Building the Kantorovich potential of three electrons on 10 sites of a triangular lattice

A finite lattice model has three electrons, at most one per site. Along two unit vectors at 60°, the sites are A (2,0), B (1,1), C (2,1), D (3,1), E (4,1), F (0,2), G (1,2), H (2,2), J (0,3), K (1,3):

    A
   B C D E
  F G H
   J K

The softened Coulomb pair energy 120/√(r² + 1) is rounded to w = 85, 60, 54, 42, 38, 33, 32 at squared distances r² = 1, 3, 4, 7, 9, 12, 13. The mean occupations are ρ = A 0.3, B 0.3, C 0.4, D 0.3, E 0.1, F 0.3, G 0.4, H 0.4, J 0.2, K 0.3. A plan is a mixture of configurations (lists of occupied sites) with these means, and V is the least mean repulsion of any plan. No quantum state with these occupations has less.

The pair energies are
   B  C  D  E  F  G  H  J  K
A 85 85 60 42 54 60 54 42 42
B    85 54 38 85 85 60 60 54
C       85 54 60 85 85 54 60
D          85 42 60 85 42 54
E             32 42 60 33 42
F                85 54 85 60
G                   85 85 85
H                      60 85
J                         85

Given any potential u on the sites, call a configuration's repulsion minus its sum of u its net energy. If c is the lowest of the 120 net energies, averaging gives V ≥ c + Σ u_i ρ_i. Start from u = 0. The lowest configuration is AEJ, so V ≥ c = 42 + 42 + 33 = 117.

If every lowest configuration has at most k electrons in a set S, but ρ(S) > k, raising u on S by δ gains δ(ρ(S) − k), until a fuller configuration ties. Each step scans many sets for an S with a large gain. It lists the configurations that are lowest, then one that ties with them soonest and its present net energy.
1. S = CDGH has ρ = 1.5 but gets none from AEJ. CEJ has 1 there, at 141, so δ = 24. Now u = (0, 0, 24, 24, 0, 0, 24, 24, 0, 0), c = 117, V ≥ 153.
2. S = BCDGH has ρ = 1.8 but gets at most 1 from AEJ, CEJ. ADG has 2 there, at 180 − 24 − 24 = 132, so δ = 15. Now u = (0, 15, 39, 39, 0, 0, 39, 39, 0, 0), c = 102, V ≥ 165.
3. S = ABCFGHJK has ρ = 2.6 but gets 2 from ADG, BDJ, CEJ. AHJ has 3 there, at 156 − 39 = 117, so δ = 15. Now u = (15, 30, 54, 39, 0, 15, 54, 54, 15, 15), c = 72, V ≥ 174.
4. S = ABCFGJK has ρ = 2.2 but gets 2 from ADG, AHJ, BDJ, CEJ. CFK has 3 there, at 180 − 54 − 15 − 15 = 96, so δ = 24. Now u = (39, 54, 78, 39, 0, 39, 78, 54, 39, 39), c = 24, V ≥ 178.8.
5. S = BFGH has ρ = 1.4 but gets at most 1 from ADG, AHJ, BDJ, CEJ, CFK. AGH has 2 there, at 199 − 39 − 78 − 54 = 28, so δ = 4. Now u = (39, 58, 78, 39, 0, 43, 82, 58, 39, 39), c = 20, V ≥ 180.4.
6. S = DEHK has ρ = 1.1 but gets 1 from ADG, AGH, AHJ, BDG, BDJ, CFH, CFK. BDK has 2 there, at 162 − 58 − 39 − 39 = 26, so δ = 6. Now u = (39, 58, 78, 45, 6, 43, 82, 64, 39, 45), c = 14, V ≥ 181.
7. S = E has ρ = 0.1 but gets none from ADG, AGH, AHJ, BDG, BDJ, BDK, CFH, CFK. CEG has 1 there, at 181 − 78 − 6 − 82 = 15, so δ = 1. Now u = (39, 58, 78, 45, 7, 43, 82, 64, 39, 45), c = 14, V ≥ 181.1.

The lowest configurations can now be mixed into ρ, and such a plan attains the bound:
probability | configuration | repulsion | sum of u
0.2 | AHJ | 54 + 42 + 60 = 156 | 142
0.2 | BDG | 54 + 85 + 60 = 199 | 185
0.2 | CFK | 60 + 60 + 60 = 180 | 166
0.1 | AGH | 60 + 54 + 85 = 199 | 185
0.1 | BDK | 54 + 54 + 54 = 162 | 148
0.1 | CEG | 54 + 85 + 42 = 181 | 167
0.1 | CFH | 60 + 85 + 54 = 199 | 185
Hence V = 0.2·156 + 0.2·199 + 0.2·180 + 0.1·199 + 0.1·162 + 0.1·181 + 0.1·199 = 181.1, which is 92.19 below the mean field, Σ_{i<j} w_ij ρ_i ρ_j = 273.29. Relative to that 92.19, the gap was 70% initially, 17% after step 2, 2.5% after step 4 and 0.11% after step 6.

Other starting points would have given:
trial potential | u, rounded | lowest | V ≥ | gap
the Hartree potential Σ_{j≠i} w_ij ρ_j | 165, 191, 197, 172, 141, 172, 202, 187, 177, 176 | BDJ | 162.7 | 20%
the Fermi–Amaldi potential, 2/3 of Σ_{j≠i} w_ij ρ_j | 110, 127, 131, 115, 94, 115, 134, 125, 118, 117 | BEJ | 156.2 | 27%
the potential of ρ less the one unit of charge nearest the site (its own first) | 105, 132, 146, 112, 80, 113, 151, 136, 109, 117 | BDK | 177.7 | 3.7%